Charge transfer with four strictly correlated electrons on 8 sites of a triangular lattice

A finite lattice model has four electrons, at most one per site. Along two unit vectors at 60°, the sites are A (2,0), B (3,0), C (1,1), D (2,1), E (3,1), F (0,2), G (1,2), H (2,2):

    A B
   C D E
  F G H

The softened Coulomb pair energy 120/√(r² + 1) is rounded to w = 85, 60, 54, 42 at squared distances r² = 1, 3, 4, 7. For 0 ≤ x ≤ 1 the mean occupations are ρ = A x, B 0.5, C 1 − x, D x, E 0.2, F 0.6, G 1 − x, H 0.7. A plan is a mixture of configurations (lists of occupied sites) with these means, and V(x) is the least mean repulsion of any plan.

The pair energies are
   B  C  D  E  F  G  H
A 85 85 85 60 54 60 54
B    60 85 85 42 54 60
C       85 54 85 85 60
D          85 60 85 85
E             42 60 85
F                85 54
G                   85

Lower bounds. For a potential u on the sites, let c be the least of repulsion minus summed u over the 70 configurations. Averaging over a plan gives V(x) ≥ c + Σ u_i ρ_i(x), a line of slope u_A + u_D − u_C − u_G. Each u below is optimal at the stated x, and a configuration that attains c is in brackets.
1. At x = 0, u = (25, 0, 87, 68, 0, 50, 93, 43) has c = 429 − 248 = 181 (ACGH) and Σuρ = 240.1 − 87x, so V ≥ 421.1 − 87x.
2. At x = 1, u = (74, 62, 55, 105, 37, 0, 43, 43) has c = 404 − 234 = 170 (ABCH) and Σuρ = 166.5 + 81x, so V ≥ 336.5 + 81x.
3. Lines 1 and 2 cross at x ≈ 0.50, where u = (31, 25, 43, 68, 12, 0, 43, 18) has c = 349 − 74 = 275 (ABFH) and Σuρ = 113.5 + 13x, so V ≥ 388.5 + 13x.
4. Lines 1 and 3 cross at x ≈ 0.33, where u = (18, 0, 55, 68, 0, 12, 55, 18) has c = 404 − 128 = 276 (ACEG) and Σuρ = 129.8 − 24x, so V ≥ 405.8 − 24x.
5. Lines 2 and 3 cross at x ≈ 0.76, where u = (49, 43, 49, 86, 24, 0, 49, 30) has c = 454 − 227 = 227 (ABDG) and Σuρ = 145.3 + 37x, so V ≥ 372.3 + 37x.
6. Lines 1 and 4 cross at x ≈ 0.24, where u = (18, 0, 68, 68, 0, 38, 81, 31) has c = 429 − 205 = 224 (ADFG) and Σuρ = 193.5 − 63x, so V ≥ 417.5 − 63x.
7. Lines 3 and 4 cross at x ≈ 0.47, where u = (18, 12, 43, 68, 12, 0, 43, 18) has c = 404 − 116 = 288 (ACEG) and Σuρ = 107, so V ≥ 395.
8. Lines 3 and 5 cross at x ≈ 0.68, where u = (43, 37, 49, 80, 24, 0, 49, 30) has c = 349 − 110 = 239 (ABFH) and Σuρ = 142.3 + 25x, so V ≥ 381.3 + 25x.
9. Lines 2 and 5 cross at x ≈ 0.81, where u = (68, 62, 49, 105, 43, 0, 49, 49) has c = 454 − 284 = 170 (ABDG) and Σuρ = 171.9 + 75x, so V ≥ 341.9 + 75x.

Upper bounds. At both ends, and wherever the highest line changes, a plan attains it:
x = 0: 0.4 BCGH + 0.3 CFGH + 0.2 CEFG + 0.1 BCFG costs 0.4·404 + 0.3·454 + 0.2·411 + 0.1·411 = 421.1.
Lines 1 and 6, x = 3.6/24 = 0.15: 0.4 BCGH + 0.2 CEFG + 0.15 AFGH + 0.15 CDFH + 0.1 BCFG costs 0.4·404 + 0.2·411 + 0.15·392 + 0.15·429 + 0.1·411 = 408.05.
Lines 6 and 4, x = 11.7/39 = 0.3: 0.4 BCGH + 0.2 AEFG + 0.2 CDFH + 0.1 ADFG + 0.1 BCFH costs 0.4·404 + 0.2·361 + 0.2·429 + 0.1·429 + 0.1·361 = 398.6.
Lines 4 and 7, x = 10.8/24 = 0.45: 0.3 ADFH + 0.25 BCGH + 0.15 AEFG + 0.15 BCFH + 0.1 BCDG + 0.05 CDEG costs 0.3·392 + 0.25·404 + 0.15·361 + 0.15·361 + 0.1·454 + 0.05·454 = 395.
Lines 7 and 3, x = 6.5/13 = 0.5: 0.4 ADFH + 0.2 BCGH + 0.1 AEFG + 0.1 BCDG + 0.1 BCEG + 0.1 BCFH costs 0.4·392 + 0.2·404 + 0.1·361 + 0.1·454 + 0.1·398 + 0.1·361 = 395.
Lines 3 and 8, x = 7.2/12 = 0.6: 0.5 ADFH + 0.2 BCEG + 0.1 ABFH + 0.1 BCDG + 0.1 BCGH costs 0.5·392 + 0.2·398 + 0.1·349 + 0.1·454 + 0.1·404 = 396.3.
Lines 8 and 5, x = 9/12 = 0.75: 0.3 ADFH + 0.25 ABFH + 0.15 ADEG + 0.15 BCDH + 0.1 BCDG + 0.05 ADEF costs 0.3·392 + 0.25·349 + 0.15·435 + 0.15·435 + 0.1·454 + 0.05·386 = 400.05.
Lines 5 and 9, x = 30.4/38 = 0.8: 0.3 ADFH + 0.2 ABFH + 0.2 BCDH + 0.1 ABDG + 0.1 ADEF + 0.1 ADEG costs 0.3·392 + 0.2·349 + 0.2·435 + 0.1·454 + 0.1·386 + 0.1·435 = 401.9.
Lines 9 and 2, x = 5.4/6 = 0.9: 0.3 ADFH + 0.2 ABDH + 0.2 ADEF + 0.1 ABDG + 0.1 ABFH + 0.1 BCDH costs 0.3·392 + 0.2·454 + 0.2·386 + 0.1·454 + 0.1·349 + 0.1·435 = 409.4.
x = 1: 0.4 ABDH + 0.3 ADFH + 0.2 ADEF + 0.1 ABDF costs 0.4·454 + 0.3·392 + 0.2·386 + 0.1·411 = 417.5.
Mixing neighbouring plans attains it in between, so V is exact throughout. Its greatest sag below its end-to-end chord is 24.48, and relative to that the largest gap was 73% with 2 lines, 21% with 3, 9.1% with 4 or 5, 3.7% with 6 or 7 and 2.1% with 8.

At a kink two potentials are optimal, so their difference stops a combination of counts n from fluctuating:
x | slope | in every optimal plan
0.15 | −87 → −63 | 12n(BDE) + 5n(A) − 7n(C) = 5, and also n(ABDE) = 1
0.3 | −63 → −24 | 2n(FG) + n(CH) = 4
0.45 | −24 → 0 | 2n(BE) + n(ADH) = 3
0.5 | 0 → 13 | n(AB) = 1
0.6 | 13 → 25 | 2n(F) + n(CG) = 2
0.75 | 25 → 37 | n(ABD) = 2
0.8 | 37 → 75 | n(CFG) = 1
0.9 | 75 → 81 | 2n(AC) + n(BDF) = 4
For any bias b between −63 and −24, V(x) − bx is least at x = 0.3.